Closed-walk bounds for the Kitaev model on a three-coordinated hexagonal net, K = (1, 1, 1)

Spins 1/2, with their three Pauli matrices Γ, sit on an infinite three-coordinated hexagonal net. Its 3D cell has twelve sites (A1 to A12), and A4(0,0,−1) is A4 shifted by (0,0,−1) cells. Each cell's 18 bonds form three symmetry classes:
class 1, K₁ = 1: A1–A4(0,0,−1), A2–A3, A5–A12, A6–A7, A8–A11, A9–A10 (making dimers)
class 2, K₂ = 1: A1–A2, A3–A4, A5–A6, A7–A12(0,0,−1), A8–A10(−1,0,0), A9–A11(1,0,1) (making dimers)
class 3, K₃ = 1: A1–A5, A2–A8, A3–A7(0,1,1), A4–A9, A6–A11(0,−1,0), A10–A12 (making dimers)
A site uses a different Γ for each of its bonds in H = Σ K ΓᵢΓⱼ. Bound the ground-state energy per site, e, without assuming a flux sector.

Bounds are rounded outwards (lower ones down, upper ones up), and any percentage after “over” down. Gaps come from the printed bounds.

Kitaev's mapping turns H into free Majorana fermions with conserved bond signs uᵢⱼ = −uⱼᵢ = ±1. For the best signs, e = −⟨|ε|⟩/2, averaged over the eigenvalues ε of Mᵢⱼ = iKuᵢⱼ. Row sums show |ε| ≤ 3. The moments μₙ = ⟨εⁿ⟩ count closed walks, and odd loops cancel against their reverses. Let w₁, w₂ be the mean product of iu around these loops, from −1 (π flux) to 1:
w₁: A1–A2–A3–A4–A9–A10–A12–A5, six octagons a cell
w₂: A1–A2–A3–A4–A9–A10–A8(1,0,0)–A11(1,0,0)–A9(0,0,−1)–A4(0,0,−1), six decagons a cell
With ΣK² = 3 at A1,
  μ₂ = 3
  μ₄ = 15
  μ₆ = 87
  μ₈ = 543 + 8w₁
  μ₁₀ = 3543 + 160w₁ + 10w₂
  μ₁₂ = 23823 + 2112w₁ + 240w₂

Cauchy–Schwarz gives e ≥ −√μ₂/2 ≥ −0.8661. An even polynomial that touches t = |ε| from above at 1 and 5/2 uses more:
  1475 + 2211t² − 272t⁴ + 16t⁶ − 3430t = (t − 1)²(2t − 5)²(59 + 28t + 4t²) ≥ 0.
Averaging gives 3430⟨|ε|⟩ ≤ 5420 for any flux. So e ≥ −271/343 > −0.7901.

For a trial sector, take u = 1 along each bond as listed, but −1 on A2–A3 and A5–A6, repeated in every cell. Then w₁ = −1 and w₂ = 1, and this sector has μ₄ = 15 and μ₆ = 87. Hölder's inequality gives e ≤ −√(μ₂³/μ₄)/2 ≤ −0.6708, and polynomials under |ε| of degree 8, 12, 16, 20 and 32 give −0.7389, −0.7577, −0.7659, −0.7683 and −0.7720. An uncertified band sum is −0.7739.

Any even polynomial above |ε| on [0, 3] bounds e from below once every loop is given its worst flux. A linear program picks one of each degree, and Sturm's theorem checks it. The last two columns describe the uncertified optimum, and like the gap they use the loop relations.
degree | loop types | e ≥ | with loop relations | relative gap to −0.7720 | touches at t | w₁, w₂
2 | 0 | −0.8661 | −0.8661 | 12% | 1.7 | –
4 | 0 | −0.8204 | −0.8204 | 6.3% | 1.4, 3.0 | –
6 | 0 | −0.7899 | −0.7899 | 2.3% | 1.0, 2.4 | –
8 | 1 | −0.7857 | −0.7857 | 1.8% | 0.9, 2.3, 3.0 | −1
10 | 2 | −0.7804 | −0.7804 | 1.1% | 0.8, 1.9, 2.6 | −1, 1
12 | 2 | −0.7790 | −0.7790 | 0.91% | 0.7, 1.7, 2.5, 3.0 | −1, 1
14 | 9 | −0.7783 | −0.7774 | 0.70% | 0.6, 1.5, 2.3, 2.6 | −1, 1
16 | 15 | −0.7780 | −0.7769 | 0.63% | 0.6, 1.4, 2.2, 2.6, 3.0 | −1, 1
18 | 40 | −0.7779 | −0.7758 | 0.49% | 0.5, 1.2, 1.9, 2.4, 2.7 | −1, 1
20 | 116 | −0.7779 | −0.7756 | 0.47% | 0.5, 1.2, 1.8, 2.3, 2.6, 3.0 | −1, 1
The 3658 loop relations at degree 20 are among the linear inequalities that follow when two loops' signs fix that of a third.

The best lower bound is the table's entry for degree 20 with loop relations, from a separate polynomial that isn't printed. So −0.7756 ≤ e ≤ −0.7720. At degree 20 with the loop relations, w₁ ≥ −0.27 would force e ≥ −0.7719, so over 63% of those octagons have π flux; and w₂ ≤ 0.11 would force e ≥ −0.7719, so over 55% of those decagons have zero flux.